Boundary terms in a cluster bound for the Hubbard model on the triangular lattice at n = 1

Spin-½ electrons move on an infinite two-dimensional lattice. The bond vectors, in the lattice basis, are (1,0), (0,1), (1,1). Each site has six bonds.

  H = −Σ_bonds t T_ij + Σ_sites U d_i,

with T_ij = Σ_σ (c†_iσ c_jσ + h.c.), n_i = n_i↑ + n_i↓ and d_i = n_i↑ n_i↓. Here t = 1 and U = 1. There is n = 1 electron per site, and e is the ground-state energy per site.

Take the cluster 00 01 02 11 12 22, with sites numbered 1 to 6 in that order. Sites are named by position, so 10 is the site at (1,0). Which equalities between the means of equivalent operators raise its lower bound on e most, starting from equal weights?

Bounds are rounded outwards (lower ones down, upper ones up). Gaps and percentages come from the printed numbers.

Averaging a ground state over the lattice's symmetries keeps its energy and gives equivalent terms equal means. So if a cluster operator h has the same total coefficient, for each type of term, as one cell of H − μ Σ n_i, then e − μ = ⟨h⟩, which is at least the lowest level λ of h over all sectors of particle number and Sᶻ. Each bound has its own best μ, and a cluster's means refer to a mixture of the lowest states of h with the right density. The cluster has the bonds 12 14 23 24 25 35 45 46 56. Equal weights give
  h = −(1/3)(T_12 + T_14 + T_23 + T_24 + T_25 + T_35 + T_45 + T_46 + T_56) + (1/6)(d_1 + d_2 + d_3 + d_4 + d_5 + d_6) − μ[(1/6)(n_1 + n_2 + n_3 + n_4 + n_5 + n_6)],
and e ≥ −2.7337 at μ ≈ 0.00. The largest sector has 400 states. Some of the means that should agree are (uncertified)
  d_1 0.302, d_2 0.179;
  T_12 1.194, T_24 0.587;
  n_1 1.128, n_2 0.872.

Upper bounds come from trial states. Uncorrelated sites, filled at random so as to minimize just the on-site terms, have energy 0. A Hartree–Fock state with no appreciable local spins and about equal densities on all sites gives e ≤ −1.7264. Separate strips holding 5/6 of the bonds, in matrix-product states of bond dimension 50, give e ≤ −1.4240. A gap is the distance from a lower bound to −1.7264, relative to the energy 1.7264 gained over the uncorrelated sites.

If operators F and G are equivalent in the lattice, a multiple of F − G may be added to h, and the best one forces ⟨F⟩ = ⟨G⟩. Below, operators are averaged over the permutations generated by (2 4)(3 6) and (1 3)(4 5). We write X_ij = Σ_σ (c†_iσ c_jσ + h.c.) n_i,−σ and Y_ij = Σ_σ (c†_iσ c_jσ + h.c.)(n_i,−σ − n_j,−σ)². For the five types of operator whose means disagree most, among simple ones on up to three orbitals, imposing just the most violated relation gives
  T_12 − T_24, with mean 0.607: e ≥ −2.5748;
  n_2 T_14 − n_1 T_24, with mean 0.545: e ≥ −2.6947;
  Y_12 − Y_24, with mean 0.509: e ≥ −2.5791;
  X_12 − X_24, with mean 0.423: e ≥ −2.4854;
  n_2 T_46 − n_1 T_25, with mean 0.295: e ≥ −2.7131.
Each step below makes such trials and keeps the best, reoptimizing all coefficients. An arrow is a translation, and ~ another symmetry.
step | F | G | their sites | ⟨F⟩, ⟨G⟩ before | both after | lower bound | its rise as a share of the starting gap
1 | X_12 | X_24 | 00 01 ~ 01 11 | 0.679, 0.256 | 0.441 | −2.4854 | 25%
2 | T_12 | T_24 | 00 01 ~ 01 11 | 0.970, 0.765 | 0.897 | −2.4631 | 2.2%
3 | n_1 | n_2 | 00 → 01 | 1.026, 0.974 | 1.000 | −2.4460 | 1.7%
4 | n_1 d_2 | n_2 d_1 | 00 01 ~ 01 00 | 0.193, 0.162 | 0.188 | −2.4408 | 0.5%
5 | d_2 T_14 | d_1 T_24 | 01 00 11 ~ 00 01 11 | 0.117, 0.111 | 0.116 | −2.4405 | 0.03%
6 | n_2 n_4 | n_1 n_2 | 01 11 ~ 00 01 | 0.908, 0.904 | 0.906 | −2.4404 | 0.01%

At step 3 the largest mismatch, 0.086 between n_1 n_2 n_4 and n_2 n_4 n_5, would have gained 0.0034, against 0.0171 for the one kept. Steps 1, 4, 5 and 6 bring in operators that h did not contain. Rounded to three decimals, the final certificate, at μ = 1.061, adds to h
  −0.349(X_12 − X_24) + 0.93(T_12 − T_24) + 0.895(n_1 − n_2) + 0.296(n_1 d_2 − n_2 d_1) + 0.108(d_2 T_14 − d_1 T_24) + 0.033(n_2 n_4 − n_1 n_2).
With 0, 1, 2, … electrons the lowest levels are about 0.00, −1.83, −3.457, −3.463, −3.499, −3.486, −3.501, −3.30, −3.07, −2.62, −2.15, −1.64, −1.12. The proved minimum gives e ≥ −3.5014 + 1.061 = −2.4404.

Optimizing the weights of H's terms imposes 3 relations and gives −2.4416. Whole families, with S_i the spin at i, P_ij = c†_i↑ c†_i↓ c_j↓ c_j↑ + h.c., S_ij = ½ c†_i σ c_j + h.c. (σ being the Pauli matrices) and R_kij = c†_k↑ c†_k↓ (c_i↓ c_j↑ + c_j↓ c_i↑) + h.c., add to that:
family | more relations | lower bound | share of that gap closed
+ X_ij | 3 | −2.4402 | 0.2%
+ d_k T_ij | 3 | −2.4410 | 0.1%
+ R_kij | 3 | −2.4410 | 0.1%
+ S_k·S_ij | 3 | −2.4410 | 0.1%
+ n_k S_i·S_j | 3 | −2.4411 | 0.1%
+ P_ij | 1 | −2.4412 | 0.1%
+ the families on up to two orbitals together | 11 | −2.4402 | 0.2%
+ the families on up to three orbitals together | 30 | −2.4402 | 0.2%
The single families' largest mismatches at the optimized weights are X_24 0.454 against X_21 0.442; d_2 T_14 0.113 against d_2 T_45 0.108; R_125 −0.182 against R_246 −0.193; S_1·S_24 −0.152 against S_2·S_14 −0.157; n_1 S_2·S_4 −0.040 against n_2 S_1·S_4 −0.048; P_24 0.090 against P_12 0.084.
The families n_i d_j, d_i d_j, d_k S_i·S_j, S_i·S_j, n_k T_ij, n_i n_j, n_k n_i n_j and Y_ij, with 14 relations in all, gain next to nothing alone and have no row. The last row took 0.4 s from a warm start, and the six chosen relations reach 99.9% of its gain over their starting point.

The gap 0.7138 of the best bound splits among the terms of H by the difference of their uncertified means:
term | coefficient per site | mean in the bound | in the best trial state | part of the gap
d_i | 1 | 0.2363 | 0.2500 | 0.014
T_ij | −3 | 0.8922 | 0.6588 | 0.700

Result: −2.4402 ≤ e ≤ −1.7264, a gap of 41%. The lower bound comes from adding the family X_ij, by a separate certificate that is not shown.